Four particles on a line with contact forces, of masses 3, 3, 2 and 6

In the 1D continuum (ħ = 1), four particles with masses 3, 3, 2 and 6 have
H = p₁²/6 + p₂²/6 + p₃²/4 + p₄²/12 + δ(x₁₂) − 2δ(x₁₃) − δ(x₁₄) − 2δ(x₂₃) − δ(x₂₄) − 4δ(x₃₄).
E is the bottom of the spectrum at zero total momentum, with no exchange symmetry imposed. Here xᵢⱼ = xᵢ − xⱼ.

Final and intermediate bounds are rounded outwards (lower ones down, upper ones up). Percentage gaps come from the printed bounds.

1. Pairs. If the momentum k is conjugate to a separation x, the lowest level of ak² − gδ(x) is −g²/(4a). A sum of such terms is at least the sum of their minima, and repulsions can be dropped. If each particle splits its kinetic energy equally among its attractive pairs, they get a = 1/6, 1/9, 1/6, 1/9, 1/9, and E ≥ −(2·4/(1/6) + 2/(1/9) + 16/(1/9))/4 = −52.5.

2. Local energy. The kinks of ψ = exp(−0.1(−15|x₁₂| + 24|x₁₃| + 20|x₁₄| + 24|x₂₃| + 20|x₂₄| + 60|x₃₄|)) cancel every δ. With the particles in a given order, ψ decays along each gap at a rate that sums the coefficients across it. Let Q = Σ (change of rate at a particle)²/(its mass). With rates in units of 0.1, Hψ/ψ = −0.005Q. Up to symmetry the orders are
1234: rates 29, 88, 100; Q = 29²/3 + 59²/3 + 12²/2 + 100²/6 = 9538/3
1243: rates 29, 88, 108; Q = 29²/3 + 59²/3 + 20²/6 + 108²/2 = 22018/3
1324: rates 29, 89, 100; Q = 29²/3 + 60²/2 + 11²/3 + 100²/6 = 11362/3
1342: rates 29, 89, 29; Q = 29²/3 + 60²/2 + 60²/6 + 29²/3 = 8882/3
1423: rates 29, 89, 108; Q = 29²/3 + 60²/6 + 19²/3 + 108²/2 = 20498/3
3124: rates 108, 89, 100; Q = 108²/2 + 19²/3 + 11²/3 + 100²/6 = 22978/3
By Barta's inequality the worst order, 3124, gives E ≥ −0.005·(22978/3) = −11489/300 ≥ −38.30.

3. The same ψ as a trial state. An order's weight is its relative multiplicity (1 unless marked) over the product of its rates:
Σ weights = 1/255200 + 1/275616 + 1/258100 + 1/74849 + 1/278748 + 1/961200 ≤ 0.000029410,
Σ weights·Q = (9538/3)/255200 + (22018/3)/275616 + (11362/3)/258100 + (8882/3)/74849 + (20498/3)/278748 + (22978/3)/961200 ≥ 0.12579,
so E ≤ −0.005·0.12579/0.000029410 ≤ −21.38.

Result: −38.30 ≤ E ≤ −21.38. Relative to the trial state's total binding, 21.38, the gaps are 146% (equal shares) and 79.1% (local energy). Orders equivalent to 3124 hold 3.5% of ψ², and those equivalent to 1342, with the largest weight, hold 45.4%.

The same argument bounds each pair of fragments. Their largest Q (0 for one without attraction) add up to one of these values, each shown for one split:
234 and 1: 84²/2 + 4²/3 + 80²/6 = 4600
124 and 3: 5²/3 + 35²/3 + 40²/6 = 2050/3
123 and 4: 9²/3 + 39²/3 + 48²/2 = 1686
34 and 12: 60²/2 + 60²/6 = 2400
24 and 13: 20²/3 + 20²/6 + 24²/3 + 24²/2 = 680
So the break-up threshold is at least −0.005·4600 = −23, which is too low for −21.38 to prove binding.